Band bottom of a hexagonal array of quantum dots with space group P6₃/mmc

A particle in the infinite continuum has H = −∇²/(4π²) + V. The cell is spanned by two unit vectors 120° apart and a perpendicular one of length 1. With centres in fractional coordinates, V = −1 in balls of radius 0.25 centred at (1/3, 2/3, 1/4) and (2/3, 1/3, 3/4); and V = 0 elsewhere. Bound its least energy E₀.

Bounds are rounded outwards (lower ones down, upper ones up), and each term in a sum's upper bound is rounded up. Percentage widths come from the printed numbers.

The balls fill f = 2×(4π/3)×0.25³/(√3/2) ≈ 0.1511499 of the cell. So ⟨V⟩ ≈ −0.1511499, its variance is σ² ≈ 0.1283, and −1 ≤ E₀ ≤ −0.1511. Wave vectors are listed in the reciprocal basis, so exp(2πi G·r) is periodic for integers G = (h, j, l), and |G|² = (4/3)[h² + hj + j² + 0.75l²]. The ground state is periodic, and every wave but the constant has kinetic energy t = |G|² ≥ 1. Temple's bound is ⟨V⟩ − σ²/(1 − 1 − ⟨V⟩) ≥ −1.000, no better than min V. Capping all those t at 1 lowers H to 1 + V minus the projector on the constant. So E is a lower bound if 1 + V − E is positive, with harmonic mean at least 1. At E = −0.3888 that mean is 1/(0.1511499/0.3888 + 0.8488501/1.3888) ≈ 1.00003.

The Fourier coefficients are V(G) = V f F S, where F = 3(sin x − x cos x)/x³ at x = 2π|G| × radius, and S is the mean of exp(−2πi G·r) over the centres. Let w sum |V(G)|² over a set of equivalent G, so that by Parseval the w total σ². Among the first shells, it vanishes for (0, 0, 1) and (1, 1, 1). Off the constant, H ≥ t − 1, so by the Schur complement any E below 0 with Σ w/(t − 1 − E) ≤ ⟨V⟩ − E is a lower bound. Try E = −0.2306, with F and w calculated from unrounded values:

G | count | t | x | F | S | w | w/(t − 0.7694) ≤
(1, 0, 0) | 6 | 4/3 | 1.81 | 0.707 | −0.5 | 0.017149 | 0.03041
(1, 0, 1) | 12 | 7/3 | 2.40 | 0.531 | −0.866 | 0.057937 | 0.03705
(1, 1, 0) | 6 | 4 | 3.14 | 0.304 | 1 | 0.012665 | 0.00393
(0, 0, 2) | 2 | 4 | 3.14 | 0.304 | −1 | 0.004222 | 0.00131
(2, 0, 0) | 6 | 16/3 | 3.63 | 0.172 | −0.5 | 0.001016 | 0.00023
(1, 0, 2) | 12 | 16/3 | 3.63 | 0.172 | 0.5 | 0.002033 | 0.00045

The remaining 0.0333, or 26% of σ², has t ≥ 19/3 and adds at most 0.00599. The total, 0.07937, is under ⟨V⟩ − E ≥ 0.07945, so E₀ ≥ −0.2306, which beats −0.3888.

In real space, cut out a ball of radius 0.381 around each dot, with a free (Neumann) wall, which can only lower the energy. These don't overlap, and H ≥ 0 between them. At E = −0.3315 the radial solution sin(qr)/r has q ≈ 5.1372, no node, and u′/u ≈ −2.487 at r = 0.25. The outer solution, with decay rate 3.618 and no slope at the wall, has the lower value −2.488 there. Joined, they make a positive u with Hu ≥ Eu, so E₀ ≥ −0.3315, which is no better than −0.2306.

Now keep all waves below t = Λ, and write [g] for a function's matrix in them. Schur's bound subtracts ([V²] − [V]²)/(Λ − 1 − E) from [V]. Capping the kinetic energy at Λ replaces [V] by [1/(Λ + V − E)]⁻¹ − Λ + E, since a positive g is at least [1/g]⁻¹. Either way, E is a lower bound if t plus that matrix has no eigenvalue below E.

waves | Λ | Ritz (upper) | Schur | capped | width/(⟨V⟩ − E₀) | time
1 | 1 | −0.15 | −0.45 | −0.39 | 426% | 3 ms
21 | 4 | −0.196 | −0.223 | −0.219 | 41% | 4 ms
59 | 19/3 | −0.2052 | −0.2139 | −0.2131 | 14% | 7 ms
145 | 12 | −0.2063 | −0.2099 | −0.2098 | 6.2% | 25 ms
405 | 25 | −0.2072 | −0.2083 | −0.2083 | 2.0% | 0.2 s
1057 | 44 | −0.20746 | −0.20789 | −0.20789 | 0.76% | 2.6 s

So −0.20789 ≤ E₀ ≤ −0.20746. The table's percentages take ⟨V⟩ − E₀ as 0.0563101. From 145 waves on, the width falls about as Λ^−1.6. The Ritz state has kinetic energy 0.070, and 28% of its weight in the balls, which fill 15%.

Second-order perturbation theory has Σw/t ≈ 0.012862 + 0.024830 + 0.003166 + 0.001056 + 0.000191 + 0.000381, plus at most 0.00526. Its energy, in [−0.1989, −0.1936], is provably too high.

At other strengths:

V scaled by | ⟨V⟩ | capped, one wave | E₀ from 405 waves
−1 | 0.1511 | 0.0786 | [0.11590, 0.11647]
0.25 | −0.0378 | −0.0474 | [−0.04075, −0.04069]
1 | −0.1511 | −0.3888 | [−0.2083, −0.2072]
4 | −0.6046 | −3.1896 | [−1.911, −1.891]